Relaxation rate of a birth–death process with stimulated and spontaneous emission

A count n = 0, 1, 2, … rises by one at rate b(n) = 4(n + 1) (stimulated and spontaneous emission) and falls by one at rate d(n) = 0.5n + 0.1n(n − 1) + 0.1n(n − 1)(n − 2) (decay + pairwise competition + three-body loss). Bound the generator's gap Δ, with no cut-off on n.

Bounds are rounded outwards (lower ones down, upper ones up), and the constant B in Hardy's inequality is rounded up. Percentages come from the printed bounds.

For any observable f, the differences f(n+1) − f(n) decay under a tridiagonal matrix whose row n is −d(n), a(n) = b(n) + d(n+1), −b(n+1). Constants drop out, so its lowest level is Δ. A positive trial vector with successive ratios v(n) gives Chen's Barta-type bound Δ ≥ inf κ(n), κ = a(n) − d(n)/v(n−1) − b(n+1)v(n).
With v = 1, κ = 0.3n² − 0.1n − 3.5, and runs −3.5, −3.3, −2.5, −1.1, 0.9, 3.5, …. Its least value is at n = 0, and gives no bound.

From π(n+1)/π(n) = b(n)/d(n+1), the equilibrium π runs 0.00012, 0.00098, 0.0065, 0.029, 0.083, 0.158, 0.211, 0.206, 0.153, 0.088, 0.041, 0.016, 0.0050, …, with median 7. Hardy's inequality gives Δ ≥ 1/(4B), where B is the largest product of a tail's probability and the resistance Σ1/(πb) between it and the median. From the unrounded π, the largest on each side are 0.0001228 × 2180 for n ≤ 0 and 0.1520 × 0.3337 for n ≥ 9. So Δ ≥ 1/(4 × 0.268) ≥ 0.932.

To force κ ≥ x, take p(n) = b(n+1)v(n) from the pivots p(n) = a(n) − x − b(n)d(n)/p(n−1):
n | b | d | a | p at x = 3.44, rounded down | at 3.46, up
0 | 4 | 0 | 4.5 | 1.06 | 1.04
1 | 8 | 0.5 | 9.2 | 1.98 | 1.9
2 | 12 | 1.2 | 14.7 | 3.98 | 3.67
3 | 16 | 2.7 | 21.6 | 7.3 | 6.37
4 | 20 | 5.6 | 30.5 | 11.7 | 9.46
5 | 24 | 10.5 | 42 | 17 | 12
6 | 28 | 18 | 56.7 | 23.6 | 11.3
7 | 32 | 28.7 | 75.2 | 32.8 | −9.53
8 | 36 | 43.2 | 98.1 | 47.2 | –
9 | 40 | 62.1 | 126 | – | –
As p(8) ≥ b(9), continue with v = 1. Then κ(9 + j) − 3.44 ≥ 0.3j² + 5.3j + 16.46 ≥ 0, so Δ ≥ 3.44. The pivot −9.53 shows that a finite block has a level at or below 3.46, so Δ ≤ 3.46.

The same two tests, with x optimized:
pivots kept | tail v | Δ ≥ | Δ ≤ | width over the best upper bound | seconds
2 | 1 | none | 3.77 | – | 0.03
4 | 1 | none | 3.513 | – | 0.03
6 | 1 | 2.05 | 3.471 | 41% | 0.03
7 | 1 | 3.31 | 3.463 | 4.4% | 0.04
9 | 1 | 3.4476 | 3.4541 | 0.19% | 0.03
11 | 1 | 3.45120 | 3.45175 | 0.016% | 0.04
13 | 1 | 3.45140 | 3.45144 | 0.0012% | 0.04

So 3.45140 ≤ Δ ≤ 3.45144, a width of 0.0012% of the upper bound. Hardy reaches 27% of that bound. The test function n has ⟨b⟩/Var n ≈ 30.5/3.44, about 2.57 times that bound (uncertified).